Inner projections for two electrons on a 4-sphere

Two electrons on the surface of a 4-sphere in ℝ⁵ have H = −½(∇₁² + ∇₂²) + V, with V = 3/r along the chord r, for unit radius. For a radius of 3 bohr the energy is E/9 hartree. E is the second level of symmetry ³Pᵉ, whose states are functions of r times x₁y₂ − x₂y₁.

Bounds are rounded outwards (lower ones down, upper ones up). Gaps come from the printed numbers.

Write the state as f(r) times the free state with orbital momenta 1 and 1. On f, H = 4 + K + V, and means ⟨…⟩ have the weight r⁵(4 − r²)² on [0, 2]. Here Krᵏ = ¼k(k + 10) rᵏ − k(k + 4) rᵏ⁻², so Kr = −5/r + (11/4)r and Kr² = −12 + 6r². Its levels are 0, 6, 14, 24, … ⟨Krᵏ⟩ = 0 and ⟨r⟩ = 320/231 give ⟨r⁻¹⟩ = 16/21, ⟨r²⟩ = 2, ⟨r³⟩ = 1280/429, ⟨r⁴⟩ = 32/7 and ⟨r⁵⟩ = 1024/143.

Schwarz's inequality gives V ≥ |g⟩⟨g|/⟨g²/V⟩ for any g. Choosing g = (K − ε)f makes this weaker repulsion solvable: it lifts as many of K's levels above ε as the quadratic form G = ⟨fg⟩ + ⟨g²/V⟩ has negative directions. Try f = 1 − (1/2)r², with Kf = 6 − 3r² and 1/V = r/3:
⟨f²⟩ = ⟨1 − r² + (1/4)r⁴⟩ = 1 − 2 + 8/7 = 1/7
⟨rf²⟩ = ⟨r − r³ + (1/4)r⁵⟩ = 320/231 − 1280/429 + 256/143 = 192/1001.
So G = (64/1001)(ε − 6)² − (1/7)(ε − 6), negative from 6.000 to 8.234. Hence E − 4 ≥ 8.234.

At ε = 8.515, one of two levels must be lifted:
f = 1 + 1.69r − 1.64r²
g = −8.45/r + 11.165 − 9.74285r + 4.1246r²
⟨fg⟩ ≈ −1.46775
⟨g²/V⟩ ≈ 1.46736.
G ≈ −0.00039 < 0, so E − 4 ≥ 8.515. Bazley's projection on 2, 3, 4, 8 and 16 of K's eigenfunctions gives 8.371, 8.499, 8.520, 8.53089 and 8.531538.

Building f from the first n of 1, r, r², …, with Rayleigh–Ritz in the same, encloses E − 4. Gaps are relative to V's shift of this level, about 2.53.
n | lower | upper | gap | time
3 | 8.515 | 8.535 | 0.79% | 10 ms
4 | 8.531556 | 8.531575 | 0.00075% | 10 ms
6 | 8.5315725359 | 8.5315725379 | 7.9×10⁻⁸% | 20 ms
So 12.5315725359 ≤ E ≤ 12.5315725379.